Weighted clusters for the transverse-field Ising ferromagnet on a bond-depleted face-centred cubic lattice, J = (−1, −1), h = 4

Spins 1/2 with Pauli matrices X, Y, Z sit on an infinite face-centred cubic lattice with 1/2 of its bonds removed. Its 3D cell has two sites (A, B), and B(1,−1,0) is B shifted by (1,−1,0) cells. Each cell's six bonds form two symmetry classes:
class 1, J₁ = −1: A–B, A–B(1,−1,0), A–B(1,0,−1), A–B(0,−1,−1) (making separate nets)
class 2, J₂ = −1: A–A(1,0,0), A–A(0,1,0) (making sheets)
H = Σ J ZᵢZⱼ − h Σ Xᵢ counts each bond once, with h = 4. Bound the ground-state energy per site, e.

Bounds are rounded outwards (lower ones down, upper ones up). Unless stated otherwise, gaps and percentages come from the printed numbers.

Let z₁, z₂ be the means of ⟨ZZ⟩ over each class and x(A), x(B) those of ⟨X⟩ over each letter's sites. Then e = −2z₁ − z₂ − 2x(A) − 2x(B). A site's X term anticommutes with its half of its bonds, of norm 4 at an A site and 2 at a B site. Their squares add, so e ≥ −(1/2)√(4² + 4²) − (1/2)√(4² + 2²) ≥ −5.0645.

Any state bounds e from above. These repeat a unit along the given cell vectors, perhaps with commuting or disjoint gates on top, so that interval arithmetic can evaluate them on the infinite lattice.
optimized unit | repeated by | e ≤
two unentangled spins | (1,0,0) (0,1,0) (0,0,1) | −4.4036
two spins with 6 commuting gates exp(−iθSᶻSᶻ), one a bond, in local axes | (1,0,0) (0,1,0) (0,0,1) | −4.4263
one 16-site cluster | (2,0,−1) (1,1,1) (0,2,−1) | −4.4142
one 16-site cluster joined by three 4-site and one 3-site gate | (2,−1,1) (1,2,0) (1,−1,−1) | −4.4206

For Anderson's cluster bound, spread one cell's total couplings, −4 for z₁, −2 for z₂, −4 for x(A) and −4 for x(B), over the matching terms in a cluster, to make an operator W. Averaged over its symmetry copies, ⟨W⟩ = 2e in the ground state, so e ≥ λ/2 for its lowest eigenvalue λ. The weights can be tuned, and other terms added with weights that cancel over equivalent places, since neither changes that average. These are six of 50 clusters tried with tuned weights, each the best trade-off of bound and simplicity in its size range, except V, picked as a weaker contrast:
I, B with three of its four neighbours and one further site: B, A(−1,1,0), A(−1,0,1), A(0,1,1), A(−1,1,1)
II, B with its four neighbours and two further sites: B, A(−1,1,0), A, A(−1,0,1), A(0,1,1), A(−1,0,0), A(0,1,0)
III, a class-1 bond with seven of its ten neighbours: A, B, A(−1,1,0), A(−1,0,0), A(0,1,0), A(−1,0,1), A(0,1,1), A(1,0,0), A(0,−1,0)
IV, a class-1 bond with nine of its ten neighbours: A, B, A(−1,1,0), A(−1,0,0), A(0,1,0), A(−1,0,1), A(0,1,1), A(1,0,0), A(0,−1,0), B(1,0,−1), B(0,−1,−1)
V, B with its four neighbours and six further sites: B, A, A(−1,1,0), A(−1,0,1), A(0,1,1), A(−1,0,0), A(0,1,0), A(0,0,1), A(−1,1,1), B(0,0,1), B(0,0,−1)
VI, A with its eight neighbours and four further sites: A, A(1,0,0), A(−1,0,0), A(0,1,0), A(0,−1,0), B, B(1,−1,0), B(1,0,−1), B(0,−1,−1), A(1,1,0), A(1,−1,0), A(−1,1,0), A(−1,−1,0)

The table has certified lower bounds on e, with the number of free weights in brackets. The gap is from a row's best bound to the best trial state's energy, relative to that energy's magnitude, 4.4263.
cluster | sites | bonds by class | equal weights | tuned weights | added pair terms | added three-site terms | gap | seconds
I | 5 | 3+2 | −4.6311 | −4.5898 (3) | −4.5894 (5) | −4.5892 (7) | 3.7% | 0.1
II | 7 | 4+4 | −4.5658 | −4.5152 (3) | −4.5080 (11) | −4.5076 (28) | 1.8% | 0.5
III | 9 | 4+6 | −4.5851 | −4.4835 (8) | −4.4772 (34) | −4.4765 (139) | 1.1% | 10
IV | 11 | 6+6 | −4.7294 | −4.4680 (10) | −4.4556 (50) | not run | 0.66% | 13
V | 11 | 8+8 | −4.5481 | −4.4854 (3) | −4.4824 (14) | −4.4822 (50) | 1.3% | 4
VI | 13 | 8+12 | −4.5797 | −4.4634 (4) | −4.4534 (14) | not run | 0.61% | 9
On VI, tuned weights close 76% of the gap from −4.5797 and added pair terms 6.5%.

Number the sites of IV from 1 to 11. Each row's terms share its weight evenly.
for | terms | equal weight | mean in a ground state of that W | tuned weight
z₁ | 1–2 | −2/3 | 0.732 | −1.3
z₁ | 1–10, 1–11 | −4/3 | 0.413 | −0.9
z₁ | 2–3 | −2/3 | 0.702 | −0.6
z₁ | 2–6, 2–7 | −4/3 | 0.601 | −1.2
z₂ | 1–4, 1–5 | −2/3 | 0.678 | −1
z₂ | 1–8, 1–9 | −2/3 | 0.482 | −0.9
z₂ | 3–4, 3–5 | −2/3 | 0.649 | −0.1
x(A) | 1 | −0.5 | 0.382 | −2.2
x(A) | 3 | −0.5 | 0.527 | −0.3
x(A) | 4, 5 | −1 | 0.689 | −0.6
x(A) | 6, 7 | −1 | 0.736 | −0.4
x(A) | 8, 9 | −1 | 0.868 | −0.5
x(B) | 2 | −4/3 | 0.581 | −3.2
x(B) | 10, 11 | −8/3 | 0.908 | −0.8
Equal weights let x(A) be 0.382 on site 1 but 0.868 on the equivalent site 8. Tuning gives these two terms the weights −2.2 and −0.25, and both means become 0.669 in a mixture of the tuned W's lowest states. With these rounded weights, interval Cholesky factorization proves W ≥ −8.9370, so e ≥ −4.4685. The table's −4.4680 comes from a separate certificate, with the weights tuned to seven decimals.

That optimum still tells apart operators that the lattice makes equivalent. Added terms equalize the sets (a), (b) and (c) in turn, each the best of up to four tried, using seven of the 40 further free weights.
set | added terms | mean just before its turn | weight
(a) | Z₁Z₃ | 0.538 | −0.2
(a) | Z₄Z₅ | 0.572 | 0
(a) | Z₄Z₉, Z₅Z₈ | 0.574 | 0.1
(a) | Z₆Z₇ | 0.592 | 0.1
(a) | Z₈Z₉ | 0.578 | 0
(b) | Z₁Z₇, Z₁Z₆ | 0.551 | −0.2
(b) | Z₃Z₇, Z₃Z₆ | 0.581 | 0.2
(c) | Z₂Z₄, Z₂Z₅ | 0.431 | −0.2
(c) | Z₄Z₁₁, Z₅Z₁₀ | 0.457 | 0.1
(c) | Z₈Z₁₀, Z₉Z₁₁ | 0.456 | 0.1
The 14 earlier weights are now −1.2, −1, −0.6, −1.2, −1, −1, 0, −2.6, −0.2, −0.5, −0.3, −0.4, −3.3, −0.7. With this rounding, W ≥ −8.9235, so e ≥ −4.4618, a gain of 0.0067. With unrounded weights, the three steps bring 48%, 31% and 21% of the gain. The table's −4.4556 comes from a separate certificate, with all 50 free weights tuned to seven decimals.

The best lower bound is the table's entry for VI with added pair terms, whose certificate isn't printed. So −4.4534 ≤ e ≤ −4.4263, which is 0.0227 to 0.0498 below the unentangled state's −4.4036. Quantum Monte Carlo on 1200 sites at temperature 1/10 gives an uncertified −4.4280 ± 0.0012.
uncertified mean | optimum of cluster VI | best trial state | difference × coefficient in e
z₁ | 0.4721 | 0.5102 | −0.0762
z₂ | 0.5802 | 0.6482 | −0.0680
x(A) | 0.6498 | 0.5933 | 0.1130
x(B) | 0.8146 | 0.7855 | 0.0582
The last column adds up to 0.0270, which differs from cluster VI's gap of 0.0271 owing to rounding.

Retuning cluster IV, without added terms, at other values of h gives these bounds, beside its uncertified means:
h | e ≥ | z₁ | z₂ | x(A) | x(B)
1 | −3.0935 | 0.96 | 0.98 | 0.13 | 0.25
2 | −3.3706 | 0.85 | 0.93 | 0.27 | 0.47
3 | −3.8262 | 0.69 | 0.81 | 0.44 | 0.65
5 | −5.2901 | 0.27 | 0.32 | 0.85 | 0.92
6 | −6.2084 | 0.18 | 0.20 | 0.93 | 0.96
8 | −8.1356 | 0.10 | 0.11 | 0.97 | 0.98
Used as a trial state at another h, the original ground state has energy e + (−0.5 x(A) − 0.5 x(B))(h − 4), which can't be below that row's bound. Since e ≤ −4.4263, h = 5 gives 0.5 x(A) + 0.5 x(B) ≤ (−5.2901 + 4.4263)/(−1) ≤ 0.864 and h = 3 gives 0.5 x(A) + 0.5 x(B) ≥ (−3.8262 + 4.4263)/1 ≥ 0.600.